Casimir bounds for a Heisenberg magnet on an infinite kagome strip

Site i has spin sᵢ and spin vector Sᵢ (ħ = 1). H is the sum of h over all shifts of the site numbers by multiples of 5. Enclose the ground-state energy per cell, e₀, for
  (a) h = S₁·S₂ + S₁·S₃ + 5S₂·S₃ + 2S₂·S₆ + S₃·S₄ + 5S₃·S₅ + S₄·S₅ + 2S₅·S₉, with all spins 1
  (b) h = S₁·S₂ + S₁·S₃ + S₂·S₃ + S₂·S₆ + S₃·S₄ + S₃·S₅ + S₄·S₅ + S₅·S₉, with spin 1/2 on sites 1, 3 and 4; 5/2 on sites 2 and 5

(a) Giving each term its own lowest eigenvalue, e₀ ≥ −36. Larger blocks can do better, and the addition of angular momenta solves some of them. Translates of a term count as the same term.

If the spins of two groups of sites add up to p ≥ q, the scalar product of their spin vectors is at least −q(p + 1). Allowing stars (a site with some of its neighbours), write h as the sum of the left sides in
  S₂·(S₃ + S₆) ≥ −1·3 = −3
  S₂·(S₁ + S₃ + S₆) ≥ −1·4 = −4
  2S₃·(S₂ + S₅) ≥ −2·1·3 = −6
  S₃·(S₁ + S₂ + S₄ + S₅) ≥ −1·5 = −5
  S₅·(S₃ + S₉) ≥ −3
  S₅·(S₃ + S₄ + S₉) ≥ −4
The shared terms add up: 1 + 1 + 2 + 1 = 5 for S₂·S₃; 1 + 1 = 2 for S₂·S₆, S₅·S₉; 2 + 1 + 1 + 1 = 5 for S₃·S₅. So e₀ ≥ −25.

Over all pairs of a group with total spin S, Σ Sᵢ·Sⱼ = [S(S+1) − Σ sᵢ(sᵢ+1)]/2. Allowing fully connected groups, write h as the sum of the left sides in
  2S₂·(S₃ + S₆) ≥ −6
  2S₃·(S₂ + S₅) ≥ −6
  2S₅·(S₃ + S₉) ≥ −6
  S₁·S₂ + S₁·S₃ + S₂·S₃ ≥ (0 − 3·2)/2 = −3
  S₃·S₄ + S₃·S₅ + S₄·S₅ ≥ −3
Here 2 + 2 + 1 = 5 for S₂·S₃, S₃·S₅. So e₀ ≥ −24.

For an upper bound, take the state, repeated every five sites, with
  S₂ + S₅ (spin 2) and S₃ coupled to spin 1 up, with scalar product −3 and ⟨S₂ᶻ⟩ = ⟨S₅ᶻ⟩ = 3/4, ⟨S₃ᶻ⟩ = −1/2
  S₁ᶻ = S₄ᶻ = −1
In a group of sites at its largest spin p, Sᵢ acts as sᵢ/p times the group's spin, and an inner bond gives sᵢsⱼ. The moments follow from a rule: if spins p and q are coupled to total spin S with Sᶻ = S, the first has the mean z component [S(S+1) + p(p+1) − q(q+1)]/(2S + 2). A bond between separate factors of the state gives ⟨Sᵢᶻ⟩⟨Sⱼᶻ⟩. This gives ⟨h⟩ = (−1)·(3/4) + (−1)·(−1/2) + 5·(−3/2) + 2·(3/4)·(−1) + (−1/2)·(−1) + 5·(−3/2) + (−1)·(3/4) + 2·(3/4)·(−1) = −37/2 = −18.5.

Hence −24 ≤ e₀ ≤ −18.5, a gap of 30% of the trial energy's depth below the spectrum's mean (at 0).

(b) Term by term, e₀ ≥ −12.

Allowing stars, write h as the sum of the left sides in
  S₆·(S₂ + S₇) ≥ −(1/2)·6 = −3
  S₃·(S₁ + S₂ + S₄ + S₅) ≥ −(1/2)·7 = −7/2
  S₉·(S₅ + S₁₀) ≥ −3
So e₀ ≥ −19/2 = −9.5. Allowing fully connected groups gains nothing.

For an upper bound, take the state, repeated every five sites, with
  S₂ + S₅ (spin 5) and S₃ coupled to spin 9/2 up, with scalar product −3 and ⟨S₂ᶻ⟩ = ⟨S₅ᶻ⟩ = 27/11, ⟨S₃ᶻ⟩ = −9/22
  S₁ᶻ = S₄ᶻ = −1/2
This gives ⟨h⟩ = (−1/2)·(27/11) + (−1/2)·(−9/22) − 3/2 + (27/11)·(−1/2) + (−9/22)·(−1/2) − 3/2 + (−1/2)·(27/11) + (27/11)·(−1/2) = −15/2 = −7.5.

Hence −9.5 ≤ e₀ ≤ −7.5, a gap of 27% of the trial energy's depth below the spectrum's mean (at 0).